Confining the equilibrium size of ¹A₁ in two electrons on three charges 3/2 (isosceles triangle with apex angle 120°)

Two electrons move in the continuum around fixed point charges: X(1) and X(3) are each a distance R from X(2), at an angle of 120°. In atomic units Ĥ = h₁ + h₂ + 1/r₁₂ + C/R, with h = −∇²/2 − (3/2)/r_X(1) − (3/2)/r_X(2) − (3/2)/r_X(3). Here C/R is the centres' exact repulsion, so C is 2·(9/4)/1 + (9/4)/1.732 ≈ 5.799. The point group is C2v, with X(1) at (0, 0.87, −0.17)R, X(2) at (0, 0, 0.33)R and X(3) at (0, −0.87, −0.17)R. E(R) is the lowest level in ¹A₁ (totally symmetric). Where is its minimum, with the shape held fixed?

Bounds are rounded outwards (lower ones down, upper ones up), C is rounded down in the bound for small R, and each chord's constant term comes from its rounded slope. Gaps and the percentage come from the printed numbers, and the gaps are rounded up.

At each size, h is replaced by certified lower bounds on its levels, and 1/r₁₂ by the smaller (Q r₁₂ Q)⁻¹ on a set Q of orbital pairs. That is Bazley's lower bound on E, and it also gives a ρ below the next level. A normalized ψ of K correlated Gaussians gives the upper bound λ, with residual r = (Ĥ − λ)ψ. For a shift c that makes Ĥ + c positive, (Ĥ − E)(Ĥ − ρ)/(Ĥ + c) ≥ 0. This weighted form of Temple's inequality puts E within the gap μ(ρ + c)/(ρ − λ) of λ, for a certified μ ≥ ⟨r|(Ĥ + c)⁻¹|r⟩, rounded up far enough to cover the rounding of λ. An uncertified scan with a small basis locates the well and guides the choice of sizes. At R = 2.09, where ρ = −1.344 and c = 6.226:

K | λ | weighted gap
8 | −1.870 | 0.0434·4.882/0.526 ≤ 0.403
16 | −1.8900 | 0.0103·4.882/0.5460 ≤ 0.0921
32 | −1.8937 | 0.00197·4.882/0.5497 ≤ 0.0175
64 | −1.89446 | 0.000209·4.882/0.55046 ≤ 0.00186
128 | −1.894535 | 2.01×10⁻⁵·4.882/0.550535 ≤ 0.000179
256 | −1.8945420 | 2.41×10⁻⁶·4.882/0.5505420 ≤ 0.0000214

The well's lowest upper bound is U = −1.8945420, at R = 2.09. Other sizes, each with its own c, can do with fewer Gaussians where they lie well above that:

R | Bazley | ρ | K | λ | weighted gap | best lower bound L | seconds
0.5 | 1.1465 | 4.212 | 8 | 1.237 | 0.0275·11.914/2.975 ≤ 0.111 | 1.1465 | 6.0
1.1 | −1.6340 | 0.019 | 16 | −1.5879 | 0.00730·6.348/1.6069 ≤ 0.0289 | −1.6168 | 6.7
1.67 | −1.8982 | −0.997 | 64 | −1.87239 | 0.000185·5.131/0.87539 ≤ 0.00109 | −1.87348 | 7.1
1.9 | −1.9126 | −1.214 | 128 | −1.891249 | 1.73×10⁻⁵·5.134/0.677249 ≤ 0.000132 | −1.891381 | 18
2.005 | −1.9139 | −1.290 | 256 | −1.8939479 | 2.39×10⁻⁶·5.018/0.6039479 ≤ 0.0000199 | −1.8939678 | 64
2.05 | −1.9137 | −1.319 | 256 | −1.8944055 | 2.46×10⁻⁶·5.053/0.5754055 ≤ 0.0000217 | −1.8944272 | 63
2.07 | −1.9138 | −1.332 | 256 | −1.8945027 | 2.32×10⁻⁶·4.867/0.5625027 ≤ 0.0000201 | −1.8945228 | 67
2.09 | −1.9156 | −1.344 | 256 | −1.8945420 | 2.41×10⁻⁶·4.882/0.5505420 ≤ 0.0000214 | −1.8945634 | 72
2.12 | −1.9128 | −1.361 | 256 | −1.8945034 | 2.38×10⁻⁶·4.904/0.5335034 ≤ 0.0000219 | −1.8945253 | 62
2.14 | −1.9166 | −1.379 | 256 | −1.8944193 | 2.39×10⁻⁶·4.912/0.5154193 ≤ 0.0000228 | −1.8944421 | 52
2.18 | −1.9115 | −1.392 | 256 | −1.8941306 | 2.66×10⁻⁶·4.948/0.5021306 ≤ 0.0000263 | −1.8941569 | 56
2.26 | −1.9107 | −1.434 | 256 | −1.8931801 | 2.41×10⁻⁶·5.001/0.4591801 ≤ 0.0000263 | −1.8932064 | 65
2.4 | −1.9083 | −1.492 | 128 | −1.890851 | 2.09×10⁻⁵·4.892/0.398851 ≤ 0.000257 | −1.891108 | 20
2.63 | −1.9013 | −1.572 | 128 | −1.887101 | 2.07×10⁻⁵·5.024/0.315101 ≤ 0.000331 | −1.887432 | 21
2.9 | −1.8960 | −1.641 | 256 | −1.8853355 | 2.45×10⁻⁶·4.96/0.2443355 ≤ 0.0000498 | −1.8853853 | 58
2.95 | −1.8965 | −1.656 | 128 | −1.885445 | 2.13×10⁻⁵·4.979/0.229445 ≤ 0.000463 | −1.885908 | 20
3.1 | −1.8954 | −1.688 | 128 | −1.886694 | 1.98×10⁻⁵·5.042/0.198694 ≤ 0.000503 | −1.887197 | 20
3.25 | −1.8948 | −1.715 | 128 | −1.889262 | 1.89×10⁻⁵·5.101/0.174262 ≤ 0.000554 | −1.889816 | 19
3.43 | −1.8996 | −1.750 | 256 | −1.8939371 | 2.17×10⁻⁶·5.16/0.1439371 ≤ 0.0000778 | −1.8940149 | 55
3.48 | −1.9014 | −1.759 | 256 | −1.8955076 | 2.23×10⁻⁶·5.175/0.1365076 ≤ 0.0000846 | −1.8955922 | 54
4.3 | −1.9420 | −1.878 | 128 | −1.931969 | 9.26×10⁻⁶·5.374/0.053969 ≤ 0.000923 | −1.932892 | 19

Scaling lengths by R turns R²Ĥ into a kinetic energy plus R times a fixed potential, so R²E is concave and lies above its chords. Between sizes a and b, R²(E − U) is therefore at least its own chord less |U|(R − a)(b − R). Give each size with L > U the reach w = R√((L − U)/|U|), rounded down. By Cauchy–Schwarz, E stays above U between two sizes whose reaches add up to more than the step between them:

R | L − U | w | w + next w, against the step
0.5 | 3.0410420 | 0.633 | 1.054 > 0.6
1.1 | 0.2777420 | 0.421 | 0.597 > 0.57
1.67 | 0.0210620 | 0.176 | 0.2536 > 0.23
1.9 | 0.0031610 | 0.0776 | 0.1125 > 0.105
2.005 | 0.0005742 | 0.0349 | 0.0508 > 0.045
2.05 | 0.0001148 | 0.0159 | 0.02248 > 0.02
2.07 | 0.0000192 | 0.00658 | —
2.09 | −0.0000214 | no reach | —
2.12 | 0.0000167 | 0.00629 | 0.02179 > 0.02
2.14 | 0.0000999 | 0.0155 | 0.0465 > 0.04
2.18 | 0.0003851 | 0.031 | 0.091 > 0.08
2.26 | 0.0013356 | 0.06 | 0.162 > 0.14
2.4 | 0.0034340 | 0.102 | 0.263 > 0.23
2.63 | 0.0071100 | 0.161 | 0.362 > 0.27
2.9 | 0.0091567 | 0.201 | 0.4 > 0.05
2.95 | 0.0086340 | 0.199 | 0.392 > 0.15
3.1 | 0.0073450 | 0.193 | 0.355 > 0.15
3.25 | 0.0047260 | 0.162 | 0.2192 > 0.18
3.43 | 0.0005271 | 0.0572 | —
3.48 | −0.0010502 | no reach | —
4.3 | −0.0383500 | no reach | —

For small R, uniting the centres and dropping the electrons' repulsion (1s², charge 9/2) gives E ≥ −20.25 + 5.799/R, which is at least −0.92 up to R = 0.3. Its reach there is 0.215, and 0.848 > 0.2 joins it to R = 0.5. Over R ≤ 3.43, then, E is lowest between R = 2.07 and 2.12 (±1.2%), which proves a local minimum. The chords there, rounded down to R²E ≥ 8.2146292 − 7.8900821R and 8.3825021 − 7.9704041R, keep E above −1.894590 and −1.894642, so that minimum is in [−1.894642, −1.8945420]. E is at least −1.8853853 at R = 2.9 and down to −1.931969 or less at 4.3, so a barrier separates the well from the latter size. Scaling a trial function of kinetic energy T from its own size a gives E(R) ≤ T(a/R)² + (λ − T)(a/R). That is weakest between R = 2.63 and 2.9, where T = 1.8526 and 1.8878, and keeps E below −1.880 all the way. So the barrier is between 0.0091567 and 0.014642 high. The minimum is at least 0.355358 above separated centres with one 1s electron on a charge 3/2 and one 1s electron on another charge 3/2 (−9/8 − 9/8 = −2.25). Bazley's bounds alone do not exceed U on both sides, at these sizes.